Be³⁺ at the tip of a cone, m = 2: finding a lower bound with a short, complete proof

An electron moves at distance r from a nucleus of charge 4 fixed at the origin. A hard wall confines it to z ≥ 0.5r. E is the lowest level with angular momentum 2 about the z axis. In atomic units
  H = −∇²/2 + V, with V = −4/r.
A large variational calculation gives E ≈ −0.260455 (computed), and the continuum for this symmetry starts at 0. The task is to prove a lower bound without a basis set.

The configurations are |z| ≤ r with z ≥ 0.5r. The lowest state is unique and has no nodes beyond those that its symmetry forces, so it is χ times a function of r and z, where χ = (x + iy)². As ∇²χ = 0, ∇²(χf) = χΔf, where Δf = ∇²f + 2∇χ·∇f/χ. Then
  |∇r|² = 1, |∇z|² = 1, ∇r·∇z = z/r, Δr = 6/r, Δz = 0.

The local energy of φ = χ exp(−S) is
  W = Hφ/φ = V + ΔS/2 − |∇S|²/2.
For any state ψ of this form, integration by parts gives ⟨ψ|H − W|ψ⟩ = ∫|∇ψ − ψ∇φ/φ|²/2 ≥ 0, so E ≥ inf W (Barta's inequality). Here S must be finite inside the region. It may have cusps, but no kink across a surface, which would add a delta function to W. To be checked by hand, the proof must be short, so allow at most 20 terms in the numerator of W minus a constant, as one fraction in r and z. Limits are for ε → 0⁺. Proved bounds are rounded outwards.

A beam search adds simple terms to S one at a time, within that limit, with constants sized from the variational calculation. At each step it keeps up to three forms of S, judged by their gap to the computed E and the length of the numerator, and in all it tries about 19. The steps below retrace the winning form, and show in hindsight that all but the last fall short of the final bound. Each new term is compared with others that are picked afterwards, from those that do clearly worse, or from the best few of those that are too long for the search.

Start with S = αr + β ln(r) + γ ln(z − 0.5r), for which
  W = 5β/(2r²) + (3α − 4)/r − 3γ/(2r(z − 0.5r)) − (4γ² + 5γ)/(8(z − 0.5r)²) + γz/(2r(z − 0.5r)²) − (β/r + α − 0.5γ/(z − 0.5r))²/2 − γz(β/r + α − 0.5γ/(z − 0.5r))/(r(z − 0.5r)).
A search over simple configurations finds a few that bound inf W from above.
  At r = 30, z = 15 + ε (at the wall, at 60° to +z), ε²W tends to C₁ = −3γ²/8 − 3γ/8, which must not be negative.
  At r = 20, z = 20 (along +z), W is W₁ = −α²/2 − αβ/20 − αγ/20 − β²/800 − βγ/400 − γ²/800 + 3α/20 + β/160 − 7γ/800 − 1/5.
  At r = 5, z = 5 (along +z), W is W₂ = −α²/2 − αβ/5 − αγ/5 − β²/50 − βγ/25 − γ²/50 + 3α/5 + β/10 − 7γ/50 − 4/5.
So inf W ≤ W₁/3 + 2W₂/3 + C₁/2 = −α²/2 − 3αβ/20 − 3αγ/20 − 11β²/800 − 11βγ/400 − 161γ²/800 + 9α/20 + 11β/160 − 227γ/800 − 3/5, which is concave. Whatever the coefficients, that is at most −0.332.

Some candidates for a term δf, with all the coefficients optimized (computed):
  f | terms in the numerator | best δ | inf W
  z/(10 + r)² | 34 | −57 | −0.270
  z²/r² | 13 | −0.83 | −0.274
  ln(r + z) | 10 | −2.5 | −0.263
Another candidate within the limit, r/(r + z), does better at this step. But the winning form has f = ln(r + z), for which Δf = 4/(r(r + z)), so that S = αr + β ln(r) + γ ln(z − 0.5r) + δ ln(r + z) and
  W = 5β/(2r²) + (3α − 4)/r + 3δ/(r(r + z)) − δ/(r + z)² − δz/(r(r + z)²) − 3γ/(2r(z − 0.5r)) − 5γ/(8(z − 0.5r)²) + γz/(2r(z − 0.5r)²) − (β/r + α + δ/(r + z) − 0.5γ/(z − 0.5r))²/2 − (δ/(r + z) + γ/(z − 0.5r))²/2 − z(β/r + α + δ/(r + z) − 0.5γ/(z − 0.5r))(δ/(r + z) + γ/(z − 0.5r))/r.

Some candidates for a term ηf, with all the coefficients optimized (computed):
  f | terms in the numerator | best η | inf W
  r² | 16 | no gain (meaning under about 1% of what is left to gain)
  z/(5 + r)² | 41 | no gain
  z²/r² | 13 | 0.17 | −0.26127
  z³/r³ | 15 | 0.075 | −0.26153
  z³/r² | 19 | 0.0033 | −0.26287
  ln(2r − z) | 18 | −0.38 | −0.26148
The winning form has f = z²/r², for which Δf = 2/r² − 14z²/r⁴, so that S = αr + β ln(r) + γ ln(z − 0.5r) + δ ln(r + z) + ηz²/r².
The optimum has α ≈ 0.723, β ≈ 1.49, γ ≈ −1.00, δ ≈ −3.02 and η ≈ 0.166. To leave room to round the coefficients, aim for E ≥ −0.2614. No short proof of that is found, nor of E ≥ −0.2616, so settle for E ≥ −0.262.

Round the coefficients to fractions one at a time, optimizing the rest again. Repeat with larger denominators, and keep the shortest proof found. With S = 18r/25 + 37 ln(r)/25 − ln(z − 0.5r) − 3 ln(r + z) + 4z²/(25r²),
  ∂S/∂r = 37/(25r) − 8z²/(25r³) + 18/25 − 3/(r + z) + 1/(2(z − 0.5r)) = (63r⁴ − 88r³z + 82r²z² − 8rz³ − 16z⁴ − 18r⁵ + 18r⁴z + 36r³z²)/(25r³(2z − r)(r + z))
  ∂S/∂z = 8z/(25r²) − 3/(r + z) − 1/(z − 0.5r) = −(−25r³ + 208r²z − 8rz² − 16z³)/(25r²(2z − r)(r + z))
  ΔS = 193/(25r²) − 56z²/(25r⁴) + 108/(25r) − 18/(r(r + z)) + 6/(r + z)² + 6z/(r(r + z)²) + 3/(r(z − 0.5r)) + 5/(4(z − 0.5r)²) − z/(r(z − 0.5r)²)
Multiply W + 0.262 by D = 2500r⁶(2z − r)²(r + z)², which is positive, one part at a time:
  D(V + 0.262) = −10000r⁹ + 20000r⁸z + 30000r⁷z² − 40000r⁶z³ − 40000r⁵z⁴ + 655r¹⁰ − 1310r⁹z − 1965r⁸z² + 2620r⁷z³ + 2620r⁶z⁴
  DΔS/2 = −6600r⁸ + 33200r⁷z − 13000r⁶z² − 5800r⁵z³ + 47000r⁴z⁴ − 11200r³z⁵ − 11200r²z⁶ + 5400r⁹ − 10800r⁸z − 16200r⁷z² + 21600r⁶z³ + 21600r⁵z⁴
  D|∇S|²/2 = 2(63r⁴ − 88r³z + 82r²z² − 8rz³ − 16z⁴ − 18r⁵ + 18r⁴z + 36r³z²)² − 4z(63r⁴ − 88r³z + 82r²z² − 8rz³ − 16z⁴ − 18r⁵ + 18r⁴z + 36r³z²)(−25r³ + 208r²z − 8rz² − 16z³) + 2r²(−25r³ + 208r²z − 8rz² − 16z³)²
    = 9188r⁸ − 36676r⁷z + 62264r⁶z² + 47496r⁵z³ − 68760r⁴z⁴ + 5568r³z⁵ + 13696r²z⁶ − 512rz⁷ − 512z⁸ − 4536r⁹ + 9072r⁸z + 13608r⁷z² − 18144r⁶z³ − 18144r⁵z⁴ + 648r¹⁰ − 1296r⁹z − 1944r⁸z² + 2592r⁷z³ + 2592r⁶z⁴
  N = D(W + 0.262) = −15788r⁸ + 69876r⁷z − 75264r⁶z² − 53296r⁵z³ + 115760r⁴z⁴ − 16768r³z⁵ − 24896r²z⁶ + 512rz⁷ + 512z⁸ − 64r⁹ + 128r⁸z + 192r⁷z² − 256r⁶z³ − 256r⁵z⁴ + 7r¹⁰ − 14r⁹z − 21r⁸z² + 28r⁷z³ + 28r⁶z⁴
Put z = r/2 + rv/2, with r ≥ 0 and 0 ≤ v ≤ 1. Then
  N = 1350r⁸v − 6327r⁸v² − 144r⁹v² + 9510r⁸v³ + 15.75r¹⁰v² − 96r⁹v³ − 940r⁸v⁴ + 10.5r¹⁰v³ − 16r⁹v⁴ − 2662r⁸v⁵ + 1.75r¹⁰v⁴ − 305r⁸v⁶ + 20r⁸v⁷ + 2r⁸v⁸
Rounding each coefficient down gives N ≥ 0.05Q, where
  Q = r⁸vQ₁
  Q₁ = 27000 − 126600v − 2880rv + 190200v² + 314r²v − 1920rv² − 18800v³ + 210r²v² − 320rv³ − 53400v⁴ + 35r²v³ − 6100v⁵ + 400v⁶ + 40v⁷
    Its terms come closest to cancelling near r = 4.6, v = 1, so try simple squares, including some that are small there, and choose among them by linear programming:
    = 10(1 − v)(140 + v⁴)(3 − 7v)² + 10(1 − v²)(120 + 13v)(3 − 7v)² + 8v(23 + 24v + 4v²)(5 − r)² + 130v(4 − r)² + 10(1 − v)⁴(359 + 170v + 70v² + 31v³) + 10 + 10v + 20v² + 50v³ + 18r²v² + 100v⁴ + 3r²v³ + 20v⁵ + 30v⁶ + 220v⁷
In the final forms, every term is a product of squares and of factors that are nonnegative in the allowed ranges, so W ≥ −0.262 everywhere, and E ≥ −0.262.